A moment bootstrap for the Hubbard model on the sawtooth chain at n = 1

Spin-½ electrons move on an infinite one-dimensional lattice with sites A and B in each cell. Each cell's bonds, with the far end's cell offset in brackets, are of two types:
  α (base): A–A(1)
  β (teeth): A–B, B–A(1)
Coordination numbers are 4 for A, and 2 for B.

  H = −Σ_bonds t T_ij + Σ_sites U d_i,

with T_ij = Σ_σ (c†_iσ c_jσ + h.c.), n_i = n_i↑ + n_i↓ and d_i = n_i↑ n_i↓. Here t = 1 and U = 2. There is n = 1 electron per site, and e is the ground-state energy per site. Which families of operators raise the lower bound on e most?

Bounds on e are rounded outwards (lower ones down, upper ones up). Gaps and percentages come from the rounded bounds.

For any operators O_a, the matrix ⟨O_a† O_b⟩ is positive semidefinite. The expectation values (moments) of a ground state averaged over the symmetries of H obey this. So the least energy of all symmetric moments that do, and that have the given density, is a lower bound, which a sum of squares certifies. Sites are named by position, so B1 is site B of cell 1. The equations of motion
  [c↑(A1), H] = −[c↑(A0) + c↑(B0) + c↑(B1) + c↑(A2)] + 2 n↓(A1) c↑(A1),
  [c↑(B0), H] = −[c↑(A0) + c↑(A1)] + 2 n↓(B0) c↑(B0)
suggest which O to try.

Positive density matrices on single bonds, kept throughout, give e ≥ −2.54139. At that optimum the amplitudes g = ⟨c†_i↑ c_j↑⟩ around site A have Σg² = 4 × 0.4932² ≈ 0.973, above Pauli's limit ⟨n↑⟩(1 − ⟨n↑⟩) = 0.500 × 0.500 ≈ 0.250. Operators are taken from windows: those of radius 0 to 3, counted in bonds, around the site A0 hold 1, 5, 9 and 13 sites. Taking as O every c_i and c†_i in the largest window gives −1.41013. That optimum has Σg² = 2 × 0.198² + 2 × 0.275² ≈ 0.230. The site is empty, spin up, spin down or doubly occupied with probabilities 0.059, 0.457, 0.457 and 0.027, for which Cauchy–Schwarz allows 0.457(√0.059 + √0.027)² ≈ 0.076, so no state has these moments. Adding b_iσ = (2n_i,−σ − 1)c_iσ gives −1.11226. With windows of radius 0, 1, 2 and 3 this bound is −2.54139, −1.15180, −1.11438 and −1.11226.

Upper bounds come from trial states. Uncorrelated sites, filled at random so as to minimize just the on-site terms, have energy 0. A Hartree–Fock state with no appreciable local spins and about equal densities on equivalent sites gives e ≤ −1.00558. Matrix-product states of bond dimension 16 and 40 give e ≤ −1.06023 and −1.06049. A gap is the distance from a lower bound to −1.06049, relative to the energy 1.06049 gained over the uncorrelated sites.

Each round now tries every remaining family and keeps the best. One-site operators fill the window of radius 2, and the others that of radius 1, which has 6 bonds. Here a pair i, j is a bond; a triple i, j, k is any three connected sites; l is two bonds from i; ñ_i = n_i − 1; S is the spin. Adjoints and all spin components are included. The 3-site ρ is the density matrix of the sites A0 B0 A1, B0 A1 B1, A0 A1 B1 and A0 A1 A2. A ground state also has ⟨[H, O]⟩ = 0, which is tried for number-conserving O of low degree whose equation needs no new moments. Trials above a size limit were skipped. Each entry is the rise of the rounded lower bound, in percent of the distance 0.05177 from −1.11226 to the upper bound, and 0 stands for anything under 0.05.
family | new moments at first | round 1 | round 2 | round 3 | round 4 | round 5 | round 6
{n_i, n_i², S_i, c†_i c_j} | 104 | 17.0 | 0.6 | 0.2 | 1.5 | 0.1 | not tried
{c_i c_i, c_i c_j} | 39 | 0 | 0 | 0 | 1.4 | 0 | 0
ñ_i c_j | 103 | 32.6 | 5.5 | 2.2 | 4.3 | kept | kept
S_i c_j | 115 | 71.1 | kept | kept | kept | kept | kept
c†_i c_j c_j | 105 | 6.5 | 2.3 | 1.8 | 2.4 | 3.1 | kept
S_i b_j | 115 | 24.1 | 8.1 | kept | kept | kept | kept
ñ_i b_j | 103 | 18.6 | 0.8 | 0.4 | 2.1 | 1.0 | not tried
c†_i c_j c_k | 454 | 19.8 | 8.0 | 5.0 | kept | kept | kept
ñ_i ñ_j c_k | 352 | 0 | 0 | 0 | 1.8 | not tried | not tried
c_i c_l | 14 | 0 | 0 | 0 | 0.1 | 0 | 0
ñ_i c_l | 103 | 1.0 | 0 | 0 | 1.4 | 1.3 | not tried
S_i c_l | 107 | 11.2 | 3.9 | 3.0 | 3.2 | 2.5 | not tried
3-site ρ | 210 | 39.6 | 3.7 | 2.4 | 3.1 | 1.3 | 0.4
⟨[H, O]⟩ = 0 | 0 | 0 | 0.2 | 0 | 0.8 | 0.5 | 0.6
Once c†_i c_j c_k is in, the gain from ñ_i ñ_j c_k grows from 0% to 1.8%. Most of what 3-site ρ offered in round 1 is also supplied by S_i c_j. Most of what ñ_i c_j offered in round 1 is also supplied by S_i c_j.

In the ladder each row adds to those above it. The last columns are some uncertified means at one optimum. Sums and limits use their unrounded values.
added | moments | largest matrix | seconds for this solve alone | lower bound | gap | d_i on A | T_ij on α | T_ij on β | S_i·S_j on α | S_i·S_j on β | Σg² | its Cauchy–Schwarz limit
bonds only | 22 | 4 | <0.1 | −2.54139 | 140% | 0.209 | 1.973 | 1.973 | −0.437 | −0.437 | 0.973 | 0.243
c_i | 37 | 13 | <0.1 | −1.41013 | 33% | 0.027 | 0.792 | 1.100 | −0.620 | −0.686 | 0.230 | 0.076
b_i | 72 | 26 | <0.1 | −1.11226 | 4.9% | 0.143 | 0.727 | 1.052 | −0.281 | −0.375 | 0.204 | 0.225
S_i c_j | 187 | 38 | 0.1 | −1.07547 | 1.4% | 0.159 | 0.740 | 1.073 | −0.069 | −0.163 | 0.213 | 0.238
S_i b_j | 331 | 50 | 0.3 | −1.07128 | 1.0% | 0.161 | 0.737 | 1.077 | −0.063 | −0.170 | 0.213 | 0.238
c†_i c_j c_k | 895 | 86 | 2 | −1.06871 | 0.78% | 0.163 | 0.739 | 1.079 | −0.058 | −0.161 | 0.214 | 0.239
ñ_i c_j | 1014 | 98 | 2 | −1.06646 | 0.56% | 0.164 | 0.742 | 1.079 | −0.057 | −0.158 | 0.214 | 0.240
c†_i c_j c_j | 1143 | 110 | 4 | −1.06487 | 0.41% | 0.164 | 0.741 | 1.080 | −0.056 | −0.157 | 0.214 | 0.240
⟨[H, O]⟩ = 0 | 1143 | 110 | 3 | −1.06457 | 0.38% | 0.165 | 0.739 | 1.080 | −0.056 | −0.157 | 0.214 | 0.240
A spin with four neighbours has Σ_j S_i·S_j ≥ −1.5. In the row 'b_i', site A holds a spin with probability 0.654, which allows −0.981, yet the sum is −1.312. The later rows respect this to 0.01 at that site.

From the bound −1.06457 after round 6, leaving out c_i costs 0.02355; b_i costs 0.00405; S_i c_j costs 0.00404; c†_i c_j c_k costs 0.00321; ñ_i c_j costs 0.00215; c†_i c_j c_j costs 0.00163; S_i b_j costs 0.00030; ⟨[H, O]⟩ = 0 costs 0.00030.

The gap 0.00408 of the best bound splits among the terms of H by the difference of their uncertified means:
term | coefficient per site | mean in the bound | in the best trial state | part of the gap
d_i on A | 1 | 0.16454 | 0.16686 | 0.00232
d_i on B | 1 | 0.22063 | 0.22953 | 0.00890
T_ij on α bonds | −0.5 | 0.73892 | 0.72810 | 0.00541
T_ij on β bonds | −1 | 1.08027 | 1.09284 | −0.01257
These approximate parts add up to 0.00406.

Result: −1.06457 ≤ e ≤ −1.06049, a gap of 0.38%. The best mean-field energy found, −1.00558, is too high by 0.05491 to 0.05899.